The spectral gap from a supersymmetric partner

(a) On the line let W = x³/2 + x²/4 − x/4 and H₋ = −d²/dx² + W² − W′. Its gap Δ is the slowest relaxation rate of the diffusion dX = −2W(X)dt + √2·dB. Bound Δ.
(b) As in (a), with W = x³/2 + x²/2 − x/4.

Bounds are rounded outwards (lower ones down, upper ones up). Percentages come from the rounded numbers as printed.

(a) With Q = d/dx + W, H₋ = Q†Q annihilates the normalizable exp(−∫W). QQ† has the same spectrum without that zero, so Δ is the lowest level of H = QQ† = −d²/dx² + V, with V = W² + W′. Here V = x⁶/4 + x⁵/4 − 3x⁴/16 − x³/8 + 25x²/16 + x/2 − 1/4.

The Bakry–Émery bound Δ ≥ inf 2W′ says nothing, as 2W′ = 3x² + x − 1/2 gets down to about −0.58.

For real w(x), integrating ‖ψ′ + wψ‖² by parts gives H = A†A + U, with A = d/dx + w and U = V + w′ − w². As A†A ≥ 0, Δ ≥ inf U, and a number lies under U if the difference can be written with no negative term.

With w = ax, U = x⁶/4 + x⁵/4 − 3x⁴/16 − x³/8 + (25/16 − a²)x² + x/2 + a − 1/4, and inf U is largest near a = 1.06. For w = x,
  w′ = 1 and w² = x²
  U = x⁶/4 + x⁵/4 − 3x⁴/16 − x³/8 + 9x²/16 + x/2 + 3/4
  U − 5/8 = (1/2)(x + 1/2)² + (1/4)x²(x + 1)²(x − 1/2)² ≥ 0
so Δ ≥ 5/8 = 0.625.

With w = bx + a, U = x⁶/4 + x⁵/4 − 3x⁴/16 − x³/8 + (25/16 − b²)x² + (1/2 − 2ab)x − a² + b − 1/4, and inf U is largest near a = 0.204 and b = 1.22. For w = 61x/50 + 1/5,
  w′ = 61/50 and w² = 3721x²/2500 + 61x/125 + 1/25
  U = x⁶/4 + x⁵/4 − 3x⁴/16 − x³/8 + 741x²/10000 + 3x/250 + 93/100
  U − 37/40 = (9/1250)(x + 5/6)² + (1/4)x²(x² + x/2 − 1/2)² + 11x²/2500 ≥ 0
so Δ ≥ 37/40 = 0.925.

No orthogonality is needed for an upper bound on the partner. Take ψ = φ = e^(−3(x + 1/6)²/4), so that ψ′/φ = −3x/2 − 1/4. Averaging over the normalized φ², x is Gaussian with mean −1/6 and variance 1/3, so ⟨x⟩ = −1/6, ⟨x²⟩ = 13/36, ⟨x³⟩ = −37/216, ⟨x⁴⟩ = 505/1296, ⟨x⁵⟩ = −2281/7776 and ⟨x⁶⟩ = 32581/46656. Then
  kinetic = ⟨9x²/4 + 3x/4 + 1/16⟩ = 13/16 − 1/8 + 1/16 = 3/4
  potential = ⟨x⁶/4 + x⁵/4 − 3x⁴/16 − x³/8 + 25x²/16 + x/2 − 1/4⟩ = 32581/186624 − 2281/31104 − 505/6912 + 37/1728 + 325/576 − 1/12 − 1/4 = 13087/46656
and Δ ≤ 3/4 + 13087/46656 = 48079/46656 < 1.031.

So 0.925 ≤ Δ ≤ 1.031, a gap of 10% of Δ itself. Numerically (uncertified) Δ ≈ 1.0170. On the same scale the lower bounds 0.625 and 0.925 miss it by 39% and 9.0%, and the upper by 1.4%.

(b) Here V = x⁶/4 + x⁵/2 − x³/4 + 25x²/16 + x − 1/4.

The Bakry–Émery bound Δ ≥ inf 2W′ says nothing, as 2W′ = 3x² + 2x − 1/2 gets down to about −0.83.

With w = ax, U = x⁶/4 + x⁵/2 − x³/4 + (25/16 − a²)x² + x + a − 1/4, and inf U is largest near a = 0.937. For w = x,
  w′ = 1 and w² = x²
  U = x⁶/4 + x⁵/2 − x³/4 + 9x²/16 + x + 3/4
  U − 1/4 = x⁶/4 + x⁵/2 − x³/4 + 9x²/16 + x + 1/2 = (1/2)(x + 1)² + (1/4)x²(x² + x − 1/2)² ≥ 0
so Δ ≥ 1/4 = 0.25.

With w = bx + a, U = x⁶/4 + x⁵/2 − x³/4 + (25/16 − b²)x² + (1 − 2ab)x − a² + b − 1/4, and inf U is largest near a = 0.408 and b = 1.22. For w = 61x/50 + 2/5,
  w′ = 61/50 and w² = 3721x²/2500 + 122x/125 + 4/25
  U = x⁶/4 + x⁵/2 − x³/4 + 741x²/10000 + 3x/125 + 81/100
  U − 159/200 = (6/625)(x + 5/4)² + (1/4)x²(x² + x − 1/2)² + x²/500 ≥ 0
so Δ ≥ 159/200 = 0.795.

Take ψ = φ = e^(−3(x + 1/3)²/4), so that ψ′/φ = −3x/2 − 1/2. Averaging over the normalized φ², x is Gaussian with mean −1/3 and variance 1/3, so ⟨x⟩ = −1/3, ⟨x²⟩ = 4/9, ⟨x³⟩ = −10/27, ⟨x⁵⟩ = −166/243 and ⟨x⁶⟩ = 856/729. Then
  kinetic = ⟨9x²/4 + 3x/2 + 1/4⟩ = 1 − 1/2 + 1/4 = 3/4
  potential = ⟨x⁶/4 + x⁵/2 − x³/4 + 25x²/16 + x − 1/4⟩ = 214/729 − 83/243 + 5/54 + 25/36 − 1/3 − 1/4 = 227/1458
and Δ ≤ 3/4 + 227/1458 = 2641/2916 < 0.906.

So 0.795 ≤ Δ ≤ 0.906, a gap of 12% of Δ itself. Numerically (uncertified) Δ ≈ 0.8922. On the same scale the lower bounds 0.250 and 0.795 miss it by 72% and 11%, and the upper by 1.5%.